TM gap above band 1 of a square photonic crystal of round holes, with plane group p4mm

Light in the plane of an infinite crystal obeys −∇²E = (2πν)² εE, for the field perpendicular to the plane, where ν is 1 over the vacuum wavelength. The cell is spanned by perpendicular vectors of length 1. With centres in fractional coordinates, ε = 1 in a disc of radius 0.48 centred at (1/2, 1/2); and ε = 6 elsewhere. Bound max ν₁(k) and min ν₂(k) over the Brillouin zone.

Bounds, including that on |k|, are rounded outwards (lower ones down, upper ones up). So are the percentages that bound gap/midgap, which come from the printed bounds on ν.

Wave vectors are listed in the reciprocal basis, so exp(2πi G·r) is periodic for integers G = (h, j), and |G|² = h² + j². The discs fill f = π×0.48² ≈ 0.7238 of the cell. So ε has mean 2.381 and Fourier coefficients (−5) × f F S, where F = 2J₁(x)/x at x = 2π|G| × radius, and S is the mean of exp(−2πi G·r) over the centres. These are the first few, with each entry calculated from unrounded values:

G | G² | x | F | S | coefficient
(1, 0) | 1 | 3.02 | 0.221 | −1 | 0.799
(1, 1) | 2 | 4.27 | −0.075 | 1 | 0.272
(2, 0) | 4 | 6.03 | −0.090 | 1 | 0.324
(2, 1) | 5 | 6.74 | −0.024 | −1 | −0.088
(2, 2) | 8 | 8.53 | 0.064 | 1 | −0.232
(3, 0) | 9 | 9.05 | 0.053 | −1 | 0.192
(3, 1) | 10 | 9.54 | 0.032 | 1 | −0.116

Write [g] for a function's matrix in the kept plane waves. Ritz's method, with [ε], gives upper bounds. By Cauchy–Schwarz, multiplication by a positive g is at least the operator that is [1/g]⁻¹ on those waves and 0 on the rest. Apply that to g = c − ε, with a constant c > 6. The omitted waves then decouple and see ε = c. So replacing [ε] by c − [1/g]⁻¹ gives lower bounds, so long as each omitted wave has |k + G|² ≥ cν².

For example, at k = (1/2, 0) keep the two waves with |k + G|² = 0.25, the next having 1.25. The better standing wave puts 0.7238 − 0.1599 of its square in the discs, so its Ritz value is ν² ≈ 0.25/(0.5639×1 + 0.4361×6), and ν₁ ≤ 0.281. For ν = 0.263, c ≈ 18.07, and the replacement's larger eigenvalue is c − 1/(0.5639×0.058582 + 0.4361×0.082850) ≈ 3.612, at most |k|²/ν² ≈ 3.614. So ν₁ ≥ 0.263 there.

Symmetry and time reversal leave 1/8 of the zone, a triangle with corners Γ = (0, 0), X = (1/2, 0) and M = (1/2, 1/2). There |k| ≤ 0.708, so c = (least omitted |G| − 0.708)²/0.63², rounded down, serves up to ν = 0.63. Where a coarse search puts the edges:

waves | next G² | c | ν₁ at M | ν₂ at X | time
13 | 5 | 5.88 | ≤ 0.338, no lower bound | ≤ 0.383, no lower bound | 4 ms
45 | 16 | 27.3 | [0.3336, 0.3354] | [0.3749, 0.3799] | 11 ms
137 | 45 | 90.7 | [0.33503, 0.33530] | [0.37870, 0.37945] | 52 ms
349 | 113 | 248 | [0.335223, 0.335282] | [0.37923, 0.37939] | 0.4 s

With 349 waves, the symmetry points and corners have:

k | vacuum ν² | ν₁ | ν₂
Γ | 0, 1 (×4) | [0.000, 0.001] | [0.587, 0.588]
X | 1/4 (×2) | [0.270, 0.271] | [0.379, 0.380]
M | 1/2 (×4) | [0.335, 0.336] | [0.460, 0.461]

The quadratic form is convex in k. So on a triangle, the top Ritz value in the centre's lowest state is greatest at a corner, and bounds ν₁ from above. Five triangles give ν₁ ≤ 0.3458:

corners | its ν there
Γ, X, (1/4, 1/4) | 0.0391, 0.3124, 0.2224
(1/4, 1/4), X, (1/2, 1/4) | 0.2398, 0.2854, 0.3150
(1/4, 1/4), (1/2, 1/4), (3/8, 3/8) | 0.2341, 0.3174, 0.3070
(3/8, 3/8), (1/2, 1/4), (1/2, 3/8) | 0.3127, 0.3027, 0.3266
(3/8, 3/8), (1/2, 3/8), M | 0.3157, 0.3259, 0.3458

For ν₂, take the lower-bound form, replace it by its tangent in k at the centre, and add a large penalty, of rank one, on its own lowest state there. The least eigenvalue is then at most ν₂², and concave in k, so it's least at a corner. Five triangles give ν₂ ≥ 0.3448:

corners | its ν there
Γ, (1/4, 0), (1/4, 1/4) | 0.5790, 0.4710, 0.4714
(1/4, 0), (3/8, 1/8), (1/4, 1/4) | 0.4691, 0.4180, 0.4790
(1/4, 0), X, (3/8, 1/8) | 0.4658, 0.3495, 0.4192
(1/4, 1/4), X, (1/2, 1/4) | 0.4652, 0.3448, 0.3959
(1/4, 1/4), (1/2, 1/4), M | 0.4524, 0.3994, 0.4247

Now bisect the worst cell repeatedly, each half keeping its parent's bound if that is better.

triangles | max ν₁ ≤ | min ν₂ ≥ | gap/midgap ≥ | time
1 + 1 | 0.4193 | 0.3191 | not proved | 0.1 s
5 + 5 | 0.3458 | 0.3448 | not proved | 0.7 s
20 + 20 | 0.3353 | 0.3787 | 12.1% | 2.6 s
20 + 80 | 0.3353 | 0.3792 | 12.2% | 8.4 s

So 0.3353 < ν < 0.3792 has no TM mode. Conversely ν₁ ≥ 0.335223 at M and ν₂ ≤ 0.37939 at X, which encloses both edges and limits the ratio to 12.4%. Before rounding, the cutoff's uncertainty in those two levels makes up nearly all of the enclosures' combined width. Those two Ritz states hold 94% and 58% of their electric energy where ε = 6.

TE modes fill this gap: band 1 runs from 0 at Γ to above 0.482 at M.

With 145 waves and other sizes:

radius | max ν₁ | min ν₂
0.405 | [0.305, 0.307] | [0.301, 0.303]
0.455 | [0.322, 0.323] | [0.346, 0.347]